Relaxation rate of a kinetically constrained spin chain

In equilibrium the sites of an infinite chain independently hold 0 or 1, with probabilities 2/5 and 3/5. Site i is redrawn at rate 1 in the surroundings 0·00, 0·01, 0·11, 1·11 and at rate 2 in the surroundings 1·00 (the dot is site i), and is frozen otherwise. Bound the generator's gap Δ.

All bounds are rounded outwards (lower ones down, upper ones up). The percentage width comes from the printed bounds, as does the percentage after “at least”, which is rounded down.

Minus the generator is H = Σhᵢ, where hᵢ = g(1 − average over site i), and the rate g depends on the context, which is written with a dot for that site. A site with 11 on its right is always mobile, so that string can spread to free any site, and only constants are invariant.

On 2 free sites (in parentheses) between fixed ones, the nonzero blocks of H are
0(00,01,10,11)00: [[6,−3,−3,0], [−2,2,0,0], [−2,0,8,−6], [0,0,−4,4]]/5, characteristic polynomial x(25x³ − 100x² + 104x − 20), eigenvalues 0, 0.248, 1.34, 2.41
0(00,01,10)01: [[6,−3,−3], [−2,2,0], [−2,0,2]]/5, eigenvalues 0, 2/5, 8/5
0(00,10)10 (and 2 more with this spectrum): [[3,−3], [−2,2]]/5, eigenvalues 0, 1
0(00,01,10,11)11: [[6,−3,−3,0], [−2,5,0,−3], [−2,0,5,−3], [0,−2,−2,4]]/5, eigenvalues 0, 1 (×2), 2
1(00,01,10,11)00: [[9,−3,−6,0], [−2,2,0,0], [−4,0,10,−6], [0,0,−4,4]]/5, characteristic polynomial x(25x³ − 125x² + 158x − 40), eigenvalues 0, 0.337, 1.50, 3.16
1(00,01,10)01: [[9,−3,−6], [−2,2,0], [−4,0,4]]/5, characteristic polynomial x(25x² − 75x + 32), eigenvalues 0, (15 − √97)/10, (15 + √97)/10
1(00,01,10,11)11: [[3,−3,0,0], [−2,5,0,−3], [0,0,3,−3], [0,−2,−2,4]]/5, characteristic polynomial x(x − 1)(5x² − 10x + 3), eigenvalues 0, (5 − √10)/5, 1, (5 + √10)/5

On 3 free sites, the slowest blocks of H are
0(000,001,010,100,101,110)01: [[9,−3,−3,−3,0,0], [−2,5,0,0,−3,0], [−2,0,2,0,0,0], [−2,0,0,11,−3,−6], [0,−2,0,−2,4,0], [0,0,0,−4,0,4]]/5, characteristic polynomial x(625x⁵ − 4375x⁴ + 10675x³ − 11005x² + 4612x − 640), eigenvalues 0, 0.285, 0.487, 1.24, 1.97, …
1(000,001,010,011,100,101,110,111)00: [[12,−3,−3,0,−6,0,0,0], [−2,2,0,0,0,0,0,0], [−2,0,8,−6,0,0,0,0], [0,0,−4,7,0,0,0,−3], [−4,0,0,0,13,−3,−6,0], [0,0,0,0,−2,2,0,0], [0,0,0,0,−4,0,10,−6], [0,0,0,−2,0,0,−4,6]]/5, characteristic polynomial x(5x² − 15x + 4)(625x⁵ − 5625x⁴ + 17500x³ − 22860x² + 12148x − 2040), eigenvalues 0, (15 − √145)/10, 0.310, 0.717, 1.45, …
1(000,001,010,100,101,110)01: [[12,−3,−3,−6,0,0], [−2,2,0,0,0,0], [−2,0,2,0,0,0], [−4,0,0,13,−3,−6], [0,0,0,−2,2,0], [0,0,0,−4,0,4]]/5, characteristic polynomial x(5x − 2)(125x⁴ − 825x³ + 1550x² − 852x + 128), eigenvalues 0, 0.248, 2/5, 0.537, 2.04, …

Upper bounds. A test function Σₓe^(ikx)uₓ gives Δ ≤ f/S, its Dirichlet form over its variance, per site. Below, [w] is 1 where the string w occurs and 0 elsewhere. For u = [1101] at k = 2π/3, f sums probability × rate × |change|² over one direction of each move that contributes: 110(1→0)0 108/3125 × 2/5 × 1; 110(1→0)11 486/15625 × 2/5 × 1; 11(1→0)11 243/3125 × 2/5 × 1. S is the Fourier sum of the covariances at all distances, and both come from unrounded values. The best few distinct bounds from each length of string, with k the best multiple of π/2 or π/3 for each u:
u | mean | covariance at distance 0, 1, … | k | S | f | Δ ≤
[0] | 2/5 | 6/25 | 0 | 6/25 | 534/3125 | 89/125
[01] | 6/25 | 114/625, −36/625 | π | 186/625 | 714/3125 | 119/155
[11] | 9/25 | 144/625, 54/625 | 0 | 252/625 | 36/125 | 5/7
[010] | 12/125 | 0.0868, −144/15625, 216/15625 | π | 2076/15625 | 1212/15625 | 101/173
[110] | 18/125 | 0.123, −324/15625, −324/15625 | π/3 | 1926/15625 | 1206/15625 | 67/107
[1101] | 54/625 | 0.0789, −0.00746, −0.00746, 0.00498 | 2π/3 | 40554/390625 | 4482/78125 | 415/751
[11010] | 108/3125 | 0.0334, −0.00119, −0.00119, −0.00119, … | π/3 | 0.03695 | 0.02792 | 0.756
[110101] | 324/15625 | 0.0203, −0.000430, −0.000430, −0.000430, … | π/3 | 0.0219 | 0.0221 | 1.01
Optimizing u on 2, 3, 7, 9 sites (2, 4, 64, 256 parameters, 0.3 s) gives Δ ≤ 0.678, 0.426, 0.3154, 0.3144 at k = 0.

Lower bounds. Let εₘ be the least nonzero level of m consecutive terms with the worst fixed boundary. Terms more than 2 apart commute, so their products are ≥ 0, and ‖h‖ ≤ 2. Squaring the block and adding its translates, as Knabe did, then gives Δ ≥ (mεₘ − 2² × 2)/(m − 2), which no length below makes positive. More flexibly, a semidefinite program makes Σᵢⱼhᵢhⱼ/(m − |i − j|) − γΣhᵢ/m + Y⊗1 − 1⊗Y ≥ 0 on the block, where Y acts on the excited states of m − 1 terms, within each class of strings that they connect. Over all translates Y cancels and only distant products are missing, so H² ≥ γH and Δ ≥ γ.
m | largest matrix | εₘ ≥ | that boundary | unknowns in Y | γ | seconds
3 | 8 | 0.2476 | 1…01 | 33 | fails (≈ −0.25) | 0.02
4 | 16 | 0.2348 | 1…01 | 162 | 0.156 | 0.07
5 | 32 | 0.2348 | 1…10 | 712 | 0.281 | 0.2
6 | 64 | 0.2357 | 1…10 | 2976 | 0.3110 | 6
7 | 128 | 0.2358 | 1…10 | – | not run | 0.05
8 | 256 | 0.2358 | 0…10 | – | not run | 0.2

What mattered at m = 5. Each version of that inequality is limited by a worst block state (uncertified), whose products at distance 0, 1, … add up to about the best γ, in units of its energy. With Y = 0 it has 16, 27, 13, 44, ≈0% of its energy on successive terms, whereas Y forces equal shares.
version | % of its energy in the leading contexts | products by distance | γ
Y = 0 | 0·01: 44, 1·00: 42, 1·11: 10, 0·00: 4 | 1.422, −0.413, −1.451, 0.081, ≈0 | none
no products beyond distance 2 | 0·00: 33, 1·00: 27, 1·11: 18, 0·01: 11, the rest: 11 | 1.2683, −0.3430, −0.8870 | 0.0383
full | 1·11: 30, 1·00: 25, 0·11: 18, 0·00: 14, the rest: 13 | 1.255, −0.279, −0.772, 0.061, 0.016 | 0.281

So 0.3110 ≤ Δ ≤ 0.3144, a width of 1.1% of the upper bound. The level ε₈ ≤ 0.2359, with ≈0, ≈0, 1, 15, 25, 18, 41, ≈0% of its energy on successive terms, lies at least 24% below Δ: the ends put it inside the bulk gap.